Two-photon Rabi model with a Stark term: seventh level of a sector

A doublet (σz = ±1, σ₊ = σ₋† = |↑⟩⟨↓|) couples to an untruncated oscillator a. In units of a's quantum,
H = a†a + σz − 0.5σz a†a + 0.1(a² + a†²)(σ₊ + σ₋).
Enclose the seventh-lowest eigenvalue E among the states that H connects to |0,↓⟩ (no quanta).

Bounds are rounded outwards (lower ones down, upper ones up). Gaps and percentage errors come from the printed numbers.

a²σ₊ annihilates |0,↓⟩, and a†²σ₊ and a†²σ₋ alternately generate |0,↓⟩, |2,↑⟩, |4,↓⟩, |6,↑⟩, |8,↓⟩, …. In this chain d(n) = ⟨n|H|n⟩ and β(n) = ⟨n−1|H|n⟩², counting sites from 0.
|4j,↓⟩: d(2j) = 4j − 1 + 0.5(4j) = 6j − 1, β(2j) = 0.01(4j)(4j−1).
|4j+2,↑⟩: d(2j+1) = (4j+2) + 1 − 0.5(4j+2) = 2j + 2, β(2j+1) = 0.01(4j+2)(4j+1).
Thus d = −1, 2, 5, 4, 11, 6, 17, 8, … and β = 0, 0.02, 0.12, 0.3, 0.56, 0.9, 1.32, 1.82, ….

For any weight q > 0, a link can lower the energy by at most qψ(n)² + (β/q)ψ(n−1)², by a completed square. So H ≥ diag R, with R(n) = d(n) − q(n) − β(n+1)/q(n+1) and q(0) = 0. For the tail, q(2j) = 0.8(4j) and q(2j+1) = 0.08(4j+2) give
R(2j) = 6j − 1 − 0.8(4j) − 0.125(4j+1) = 2.3j − 1.125,
R(2j+1) = 2j + 2 − 0.08(4j+2) − 0.0125(4j+3) = 1.63j + 1.8025.
Beyond site 13, R(n) ≥ R(15) = 13.2125 ≥ x = 9.572, so there the pivots of H − x, eliminated inwards by p(n) = d(n) − x − β(n+1)/p(n+1), are at least q(n). From q(14) = 22.4, rounding down:
p(13): 4.428 − 7.56/22.4 → 4.09
p(12): 25.428 − 6.5/4.09 → 23.838
p(11): 2.428 − 5.52/23.838 → 2.196
p(10): 19.428 − 4.62/2.196 → 17.324
p(9): 0.428 − 3.8/17.324 → 0.208
p(8): 13.428 − 3.06/0.208 → −1.284
p(7): −1.572 + 2.4/1.284 → 0.297
p(6): 7.428 − 1.82/0.297 → 1.3
p(5): −3.572 − 1.32/1.3 → −4.588
p(4): 1.428 + 0.9/4.588 → 1.624
p(3): −5.572 − 0.56/1.624 → −5.917
p(2): −4.572 + 0.3/5.917 → −4.522
p(1): −7.572 + 0.12/4.522 → −7.546
p(0): −10.572 + 0.02/7.546 → −10.57
With six negative pivots, Sylvester's law of inertia allows at most six levels below x, so E ≥ 9.572.

Cutting the chain after site 13 can only raise each level (Ritz). At x = 9.574, rounding up:
p(13): 4.426 → 4.426
p(12): 25.426 − 6.5/4.426 → 23.958
p(11): 2.426 − 5.52/23.958 → 2.196
p(10): 19.426 − 4.62/2.196 → 17.323
p(9): 0.426 − 3.8/17.323 → 0.207
p(8): 13.426 − 3.06/0.207 → −1.356
p(7): −1.574 + 2.4/1.356 → 0.196
p(6): 7.426 − 1.82/0.196 → −1.859
p(5): −3.574 + 1.32/1.859 → −2.863
p(4): 1.426 + 0.9/2.863 → 1.741
p(3): −5.574 − 0.56/1.741 → −5.895
p(2): −4.574 + 0.3/5.895 → −4.523
p(1): −7.574 + 0.12/4.523 → −7.547
p(0): −10.574 + 0.02/7.547 → −10.571
Seven are negative, so E < 9.574.

Likewise, with more digits and enough sites to converge, for levels 1 to 8:
level | uncoupled | lower | upper
1 | −1 | −1.0067 | −1.0066
2 | 2 | 1.9651 | 1.9652
3 | 4 | 3.6998 | 3.6999
4 | 5 | 5.2537 | 5.2538
5 | 6 | 5.7161 | 5.7162
6 | 8 | 7.6466 | 7.6467
7 | 10 | 9.5732 | 9.5733
8 | 11 | 11.2428 | 11.2429
Levels 4 and 5 stay at least 0.462 apart.

Levels 6 to 8 have the mean spacing D ≈ 1.80. Each row is a separate certificate, whose pivots keep more digits than the worked ones.
last site kept | lower (pivots) | upper (chain cut there) | gap/D | time
6 | 6.6 (tail) | 17.2 | 5.9 | 4 ms
7 | 8.07 (tail) | 11.25 | 1.8 | 3 ms
9 | 9.55 | 9.79 | 0.13 | 3 ms
11 | 9.5725 | 9.5757 | 0.0018 | 3 ms
13 | 9.573227 | 9.573241 | 7.8e-6 | 5 ms
15 | 9.573230707 | 9.573230738 | 1.7e-8 | 3 ms
(tail): set by the least R further out.

The uncertified eigenvector's largest weight is 95% on |18,↑⟩, with ⟨a†a⟩ ≈ 18.0 and ⟨σz⟩ ≈ 0.948. Second-order perturbation theory about site 9 gives 10 − 3.06/13 − 3.8/19 ≈ 9.5646, which is too low by 0.48% of D.